Extinction rate of a population with infection, hopping and coalescence

Each site of an infinite chain is empty (0) or holds a particle (1). Strings of adjacent sites change as follows:
1 → 0 at rate 1
10 → 11 and 01 → 11 at rate 0.5 each
10 → 01 and 01 → 10 at rate 1.5 each
11 → 10 and 11 → 01 at rate 1.5 each
Bound the gap α above the empty state: the supremum of the rates at which the mean particle number decays exponentially from every finite start.

Bounds are rounded outwards (lower ones down, upper ones up). The percentage width comes from the printed bounds.

Let [w] count the occurrences of a pattern w, with * for any site, and let a prime denote the expected rate of change. Empty sites can be eliminated, as in [10] = [1] − [11]. Then
[1]′ = −4[11]
[11]′ = [1] − 9[11] + 4[1*1] − 4[111]
[1*1]′ = 4[11] − 8[1*1] − 4[111] + 4[1**1] − 2[1*11] − 2[11*1]
[111]′ = [11] + [1*1] − 14[111] + 2[1*11] + 2[11*1] − 4[1111]

Lower bounds. These equations need not close. It is enough to find a combination F, at least a multiple of the particle number, with F′ ≤ −γF in every finite configuration; then α ≥ γ.
- F = [1] has F′ = −4[11]. On the configurations 1, 11, 101, 111, 1001, 1011, 1101, 1111, −F′/F is 0, 2.00, 0, 2.67, 0, 1.33, 1.33, 3.00. In general −F′ = 4[11] ≥ 0, which does not show decay.
- F = 15[1] − 7[11] = 8[1] + 7[01] has F′ = −7[1] + 3[11] − 28[1*1] + 28[111]. On the configurations 1, 11, 101, 111, 1001, 1011, 1101, 1111, −F′/F is 0.47, 0.48, 1.40, 0.48, 0.47, 1.21, 1.21, 0.49. In general −F′ − 0.46F = 0.1[1] + 0.22[11] + 28[101] ≥ 0, so α ≥ 0.46.
- F = 30[1] − 17[11] − 8[1*1] + 8[111] = 13[1] + 9[01] + 8[001] has F′ = −17[1] + 9[11] + 4[1*1] − 12[111] − 32[1**1] + 32[1*11] + 32[11*1] − 32[1111]. On the configurations 1, 11, 101, 111, 1001, 1011, 1101, 1111, −F′/F is 0.57, 0.58, 0.58, 0.73, 1.10, 0.58, 0.58, 0.83. In general −F′ − 0.56F = 0.2[1] + 0.52[11] + 0.48[101] + 8[111] + 32[1001] ≥ 0, so α ≥ 0.56.

Upper bounds. Ending the process once its particles span more than 3 sites only speeds the decay. The shapes 1, 11, 101, 111 then have the generator G = [[−2,1,0,0], [5,−9,3,1], [2,3,−10,1], [0,5,4,−13]]. The vector f = (88, 82, 53, 52) has −Gf = (94, 87, 56, 54) ≤ 1.07f, so α ≤ 1.07. Widths 2, 4, 6, 9, 12 with f optimized give 1.35, 0.911, 0.754, 0.670, 0.643 (the last in 4 s).

An F with F′ ≥ −γF likewise gives α ≤ γ. Linear programs over the patterns up to each length, verified in integers, give:
length | α ≥ | α ≤ | seconds
1 | none | 4.00 | 0.2
2 | 0.468 | 1.79 | 0.2
3 | 0.575 | 1.18 | 0.2
4 | 0.609 | 0.927 | 0.2
5 | 0.621 | 0.805 | 0.3
6 | 0.626 | 0.739 | 0.4
8 | 0.629 | 0.676 | 6

So 0.629 ≤ α ≤ 0.643, a width of 2.2% of the upper bound. Of the lengths tried, 2 is the first to prove exponential extinction.